Delsarte–Yudin bounds for 34 axes on ℝP³ with the double-Gaussian potential exp(−2.5r²) − 0.25 exp(−0.625r²)

N = 34 undirected axes in ℝ⁴ act as classical particles. Two at an angle θ have the distance r = sin θ. (As unit quaternions they are orientations of a rigid body, and θ is half the rotation angle.) The energy E sums exp(−2.5r²) − 0.25 exp(−0.625r²) over all 561 pairs, and E₀ is its minimum. Particles may coincide.

Bounds are rounded outwards (lower ones down, upper ones up). Gaps and the slack on the trial come from the printed bounds.

Write exp(−2.5r²) − 0.25 exp(−0.625r²) as f(t), with t = cos²θ. The zonal polynomials of ℝP³ are P₁ = (4t − 1)/3, P₂ = (16t² − 12t + 1)/5, P₃ = (64t³ − 80t² + 24t − 1)/7, P₄ = (256t⁴ − 448t³ + 240t² − 40t + 1)/9, P₅ = (1024t⁵ − 2304t⁴ + 1792t³ − 560t² + 60t − 1)/11, … By the addition theorem, each structure factor S_k = 1 + (1/17) Σ_pairs P_k(t) is a sum of squares. For h = Σ c_k P_k,
E = 578 c₀ − 17 h(1) + Σ_pairs (f − h) + 17 Σ_(k≥1) c_k S_k,
so E₀ ≥ 578 c₀ − 17 h(1) if h ≤ f and c₁, c₂, … ≥ 0. Numerically f = 0.0350 + 0.378 P₁ + 0.243 P₂ + 0.0753 P₃ + 0.0155 P₄ + 0.00239 P₅ + 0.000297 P₆ + (3.08×10⁻⁵) P₇ + (2.73×10⁻⁶) P₈ + … No coefficient with 1 ≤ k ≤ 20 is below −10⁻⁵.

Linear programs find h, and interval arithmetic proves h ≤ f. The dual optimum (uncertified) gives a particle w partners at each contact point t, and its first negative S_k shows the least degree worth trying next.
degree | t (w) with w ≥ 0.01 | f(t) | lower bound | next S_k ≤ −0.002 (k ≤ 20) | seconds
1 | 0.227 (33) | −0.009 | −5.3 | S₂ = −4.9 | 0.03
2 | 0 (15.7), 0.433 (17.3) | −0.052, 0.067 | 5.93 | S₃ = −2.3 | 0.02
3 | 0.07 (21.6), 0.524 (11.4) | −0.042, 0.119 | 7.677 | S₆ = −1.2 | 0.03
6 | 0 (4.3), 0.094 (17.7), 0.531 (11) | −0.052, −0.038, 0.123 | 7.7110 | S₇ = −0.27 | 0.04
8 | 0.024 (8.8), 0.114 (13.4), 0.533 (10.8) | −0.049, −0.035, 0.124 | 7.7170 | – | 0.04

The best of 300 descents has, numerically, 22 kinds of site, with t from 8×10⁻⁷ to 0.653. Its S_k start 4.7×10⁻⁵, 0.00037, 0.0091, 0.81, 2.6, 0.44, 0.48, 1.1. Its verified energy gives 7.7170 ≤ E₀ ≤ 7.8016. Random positions average 19.62, so the correlation energy (the amount that the upper bound saves) is 11.82. Relative to the correlation energy, the gap is 111% at degree 1, 16% at 2, 1.1% at 3, 0.77% at 6 and 0.72% at 8.

A short certificate is exactly
h = 0.03291 + 0.364 P₁ + 0.2178 P₂ + 0.0491 P₃ + 0.0018 P₆,
with h ≤ f proved on 13 subintervals. It has h(1) = 0.66561 against f(1) = 0.75, so E₀ ≥ 7.7066. Its slack on the trial is 0.0950. From unrounded values, the S_k supply 23.9% of that, including S₃ (8.0%) and S₆ (14.2%). The table shares out the rest, assigning the trial's pairs to the nearest local minimum of f − h.
t | P₁, P₂, P₃, P₆ | f | h | pairs | share of slack
0 | −0.333, 0.2, −0.143, 0.077 | −0.05173 | −0.05174 | 136 | 3.6%
0.095 | −0.207, 0.001, 0.088, −0.048 | −0.03791 | −0.03791 | 243 | 20.5%
0.53 | 0.373, −0.173, −0.175, −0.043 | 0.12245 | 0.12244 | 182 | 52.0%

The same h gives E₀ ≥ 0.016455N² − 0.332805N for every N.
N | lower | upper
32 | 6.2001 | 6.2671
33 | 6.9369 | 7.0243
34 | 7.7066 | 7.8016
35 | 8.5092 | 8.5946
36 | 9.3447 | 9.4442